Where Temple's bound loses for ¹A₁, ³B₂ and ¹B₂ in Be₂Li⁹⁺ (isosceles triangle with apex angle 90°, R = 0.8 bohr)

Two electrons move in the continuum around fixed nuclei: Be(1) and Be(2) are each a distance R from Li, at an angle of 90°, where R = 0.8. In atomic units Ĥ = h₁ + h₂ + 1/r₁₂, with h = −∇²/2 − 4/r_Be(1) − 3/r_Li − 4/r_Be(2). Energies omit the nuclear repulsion, 2·12/0.8 + 16/1.1314 ≈ 44.142. The point group is C2v, with Be(1) at (0, 0.57, −0.15), Li at (0, 0, 0.41) and Be(2) at (0, −0.57, −0.15). In each of the sectors ¹A₁ (totally symmetric), ³B₂ (transforming like y) and ¹B₂, the levels are E₀ ≤ E₁ ≤ …, with each multiplet counted once. How is a trial function's residual spread over kinetic energy, and what does weighting it gain?

Bounds are rounded outwards (lower ones and ρ down, upper ones up), and gaps and percentages come from the printed numbers. Gaps, w and w·m are rounded up, and shares of ‖r‖² down.

Certified lower bounds on the levels of h include −16.701 (1a₁), −14.734 (1b₂), −12.059 (2a₁) and −6.928 (2b₂). Their sums bound the levels of Ĥ, as the repulsion is positive. Bazley's projection, 1/r₁₂ ≥ (Q r₁₂ Q)⁻¹ with Q spanned by the pairs of 38 orbitals, restores part of it:

sector | some low configurations without repulsion | Bazley's E₀ ≥ | Bazley's E₁ ≥
¹A₁ | (1a₁)² −33.402, (1b₂)² −29.468, 1a₁ 2a₁ −28.760 | −31.850 | −27.985
³B₂ | 1a₁ 1b₂ −31.435, 1b₂ 2a₁ −26.793, 1a₁ 2b₂ −23.629 | −30.410 | −25.699
¹B₂ | 1a₁ 1b₂ −31.435, 1b₂ 2a₁ −26.793, 1a₁ 2b₂ −23.629 | −29.442 | −25.299

For a normalized ψ of K symmetrized correlated Gaussians, λ = ⟨Ĥ⟩ is an upper bound and r = (Ĥ − λ)ψ is the residual. If λ < ρ ≤ E₁, then (Ĥ − E₀)(Ĥ − ρ) ≥ 0, which gives Temple's E₀ ≥ λ − ‖r‖²/(ρ − λ). Even with half its kinetic energy, h is certified to stay above −26. So with T the electrons' kinetic energy and any s > 0, Ĥ + c ≥ (T + s)/2 for c = 52 + s/2. Dividing the product by Ĥ + c discounts the residual's short wavelengths, and gives the weighted bound E₀ ≥ λ − μ(ρ + c)/(ρ − λ) for a certified μ ≥ 2⟨r|(T + s)⁻¹|r⟩. Both norms are rounded up far enough to cover the rounding of λ.

Both norms come from m(t) = ⟨r|exp(−tT)|r⟩, in which kinetic energies above about 1/t are damped: ‖r‖² = m(0), and μ must be at least 2∫exp(−st)m(t)dt over t > 0. That integrand is convex, so trapezoids overestimate it, and any μ ≥ Σ w·m will do. The weight w is exp(−st) times the lengths of the intervals beside t, with 2/s for the unbounded one. Each sector's first table has m for several bases, and that sum for the largest, all rounded up. Its second compares some smaller bases' gaps with their error, estimated by the height δ of their λ above the best one.

¹A₁ has ρ = −27.985, s = 10 and c = 57:

t | m, K = 16 | m, K = 64 | m, K = 256 | w | w·m
0 | 35.1 | 7.77 | 1.25 | 1.00×10⁻⁶ | 1.25×10⁻⁶
1×10⁻⁶ | not computed | not computed | 0.0665 | 5.00×10⁻⁶ | 3.33×10⁻⁷
5×10⁻⁶ | not computed | not computed | 0.0212 | 1.90×10⁻⁵ | 4.03×10⁻⁷
2×10⁻⁵ | not computed | 0.852 | 0.00809 | 9.50×10⁻⁵ | 7.69×10⁻⁷
0.0001 | 11.2 | 0.261 | 0.00277 | 0.000480 | 1.33×10⁻⁶
0.0005 | 4.60 | 0.0782 | 0.000920 | 0.00190 | 1.75×10⁻⁶
0.002 | 1.68 | 0.0266 | 0.000331 | 0.00932 | 3.09×10⁻⁶
0.01 | 0.383 | 0.00679 | 7.43×10⁻⁵ | 0.0435 | 3.24×10⁻⁶
0.05 | 0.0612 | 0.000873 | 7.92×10⁻⁶ | 0.116 | 9.19×10⁻⁷
0.2 | 0.00704 | 9.32×10⁻⁵ | 6.02×10⁻⁷ | 0.0474 | 2.86×10⁻⁸

The sum is at most 1.32×10⁻⁵. With μ = 1.32×10⁻⁵ and λ = −31.7807703 the gap is 1.32×10⁻⁵·29.015/3.7957703 ≤ 0.0001010, against Temple's 1.25/3.7957703 ≤ 0.330. So E₀ ∈ [−31.7808713, −31.7807703].

K | λ | δ | ‖r‖² | μ | Temple gap/δ | weighted gap/δ
4 | −31.391 | 0.390 | 96.7 | 0.724 | 73 | 16
8 | −31.681 | 0.0998 | 70.9 | 0.221 | 192 | 17
16 | −31.755 | 0.0258 | 35.1 | 0.0574 | 361 | 17
32 | −31.7768 | 0.00397 | 18.0 | 0.00943 | 1196 | 18
64 | −31.78034 | 0.000430 | 7.77 | 0.00117 | 4761 | 21

³B₂ has ρ = −25.699, s = 10 and c = 57:

t | m, K = 16 | m, K = 64 | m, K = 256 | w | w·m
0 | 31.5 | 6.40 | 1.28 | 2.00×10⁻⁷ | 2.56×10⁻⁷
2×10⁻⁷ | not computed | not computed | 0.116 | 1.00×10⁻⁶ | 1.16×10⁻⁷
1×10⁻⁶ | not computed | not computed | 0.0281 | 4.80×10⁻⁶ | 1.35×10⁻⁷
5×10⁻⁶ | not computed | 0.836 | 0.00909 | 1.90×10⁻⁵ | 1.73×10⁻⁷
2×10⁻⁵ | not computed | 0.317 | 0.00347 | 9.50×10⁻⁵ | 3.30×10⁻⁷
0.0001 | 5.62 | 0.0880 | 0.00137 | 0.000480 | 6.58×10⁻⁷
0.0005 | 2.02 | 0.0264 | 0.000524 | 0.00190 | 9.96×10⁻⁷
0.002 | 0.650 | 0.00941 | 0.000183 | 0.00932 | 1.71×10⁻⁶
0.01 | 0.161 | 0.00231 | 3.29×10⁻⁵ | 0.0435 | 1.44×10⁻⁶
0.05 | 0.0229 | 0.000286 | 2.99×10⁻⁶ | 0.116 | 3.47×10⁻⁷
0.2 | 0.00219 | 2.29×10⁻⁵ | 2.09×10⁻⁷ | 0.0474 | 9.91×10⁻⁹

The sum is at most 6.18×10⁻⁶. With μ = 6.18×10⁻⁶ and λ = −30.3857040 the gap is 6.18×10⁻⁶·31.301/4.6867040 ≤ 0.0000413, against Temple's 1.28/4.6867040 ≤ 0.274. So E₀ ∈ [−30.3857453, −30.3857040].

K | λ | δ | ‖r‖² | μ | Temple gap/δ | weighted gap/δ
4 | −30.145 | 0.241 | 95.2 | 0.428 | 89 | 13
8 | −30.333 | 0.0527 | 60.4 | 0.111 | 247 | 14
16 | −30.374 | 0.0117 | 31.5 | 0.0256 | 576 | 15
32 | −30.3841 | 0.00160 | 14.9 | 0.00375 | 1988 | 16
64 | −30.38555 | 0.000154 | 6.40 | 0.000394 | 8868 | 17

¹B₂ has ρ = −25.299, s = 10 and c = 57:

t | m, K = 16 | m, K = 64 | m, K = 256 | w | w·m
0 | 40.0 | 6.43 | 1.31 | 1.00×10⁻⁶ | 1.31×10⁻⁶
1×10⁻⁶ | not computed | not computed | 0.0592 | 5.00×10⁻⁶ | 2.96×10⁻⁷
5×10⁻⁶ | not computed | not computed | 0.0199 | 1.90×10⁻⁵ | 3.79×10⁻⁷
2×10⁻⁵ | not computed | 0.523 | 0.00693 | 9.50×10⁻⁵ | 6.59×10⁻⁷
0.0001 | 10.9 | 0.177 | 0.00225 | 0.000480 | 1.08×10⁻⁶
0.0005 | 3.34 | 0.0546 | 0.000814 | 0.00190 | 1.55×10⁻⁶
0.002 | 1.08 | 0.0207 | 0.000286 | 0.00932 | 2.67×10⁻⁶
0.01 | 0.276 | 0.00553 | 5.72×10⁻⁵ | 0.0435 | 2.49×10⁻⁶
0.05 | 0.0439 | 0.000672 | 5.25×10⁻⁶ | 0.116 | 6.09×10⁻⁷
0.2 | 0.00501 | 5.25×10⁻⁵ | 3.88×10⁻⁷ | 0.0474 | 1.84×10⁻⁸

The sum is at most 1.11×10⁻⁵. With μ = 1.11×10⁻⁵ and λ = −29.2830563 the gap is 1.11×10⁻⁵·31.701/3.9840563 ≤ 0.0000884, against Temple's 1.31/3.9840563 ≤ 0.329. So E₀ ∈ [−29.2831447, −29.2830563].

K | λ | δ | ‖r‖² | μ | Temple gap/δ | weighted gap/δ
4 | −29.007 | 0.276 | 92.1 | 0.492 | 90 | 15
8 | −29.200 | 0.0831 | 54.3 | 0.161 | 168 | 16
16 | −29.263 | 0.0201 | 40.0 | 0.0431 | 502 | 17
32 | −29.2802 | 0.00286 | 20.0 | 0.00673 | 1757 | 19
64 | −29.28273 | 0.000326 | 6.43 | 0.000881 | 4951 | 22

At most 2.72 m(t) of ‖r‖² can lie at kinetic energies T < 1/t, so the rest lies higher. That share is shown for the largest basis, using a lower bound on its ‖r‖². The table also gives the factors by which the error and the two norms fall as K grows, and the enclosure's width relative to the ionization energy (the ion's ground energy, from a separate trial function, less this level's upper bound: −16.695 + 31.780 = 15.085 for ¹A₁, −16.695 + 30.385 = 13.690 for ³B₂, −16.695 + 29.283 = 12.588 for ¹B₂).

sector | share of ‖r‖² | K | δ falls by | μ by | ‖r‖² by | width | seconds for the largest basis
¹A₁ | 1 − 2.72·0.0665/1.24 ≥ 85% at T > 1000000 | 16 → 64 | 60 | 49 | 4.5 | 0.00067% | 67
³B₂ | 1 − 2.72·0.116/1.27 ≥ 75% at T > 5000000 | 16 → 64 | 76 | 65 | 4.9 | 0.00030% | 74
¹B₂ | 1 − 2.72·0.0592/1.30 ≥ 87% at T > 1000000 | 16 → 64 | 62 | 49 | 6.2 | 0.00070% | 73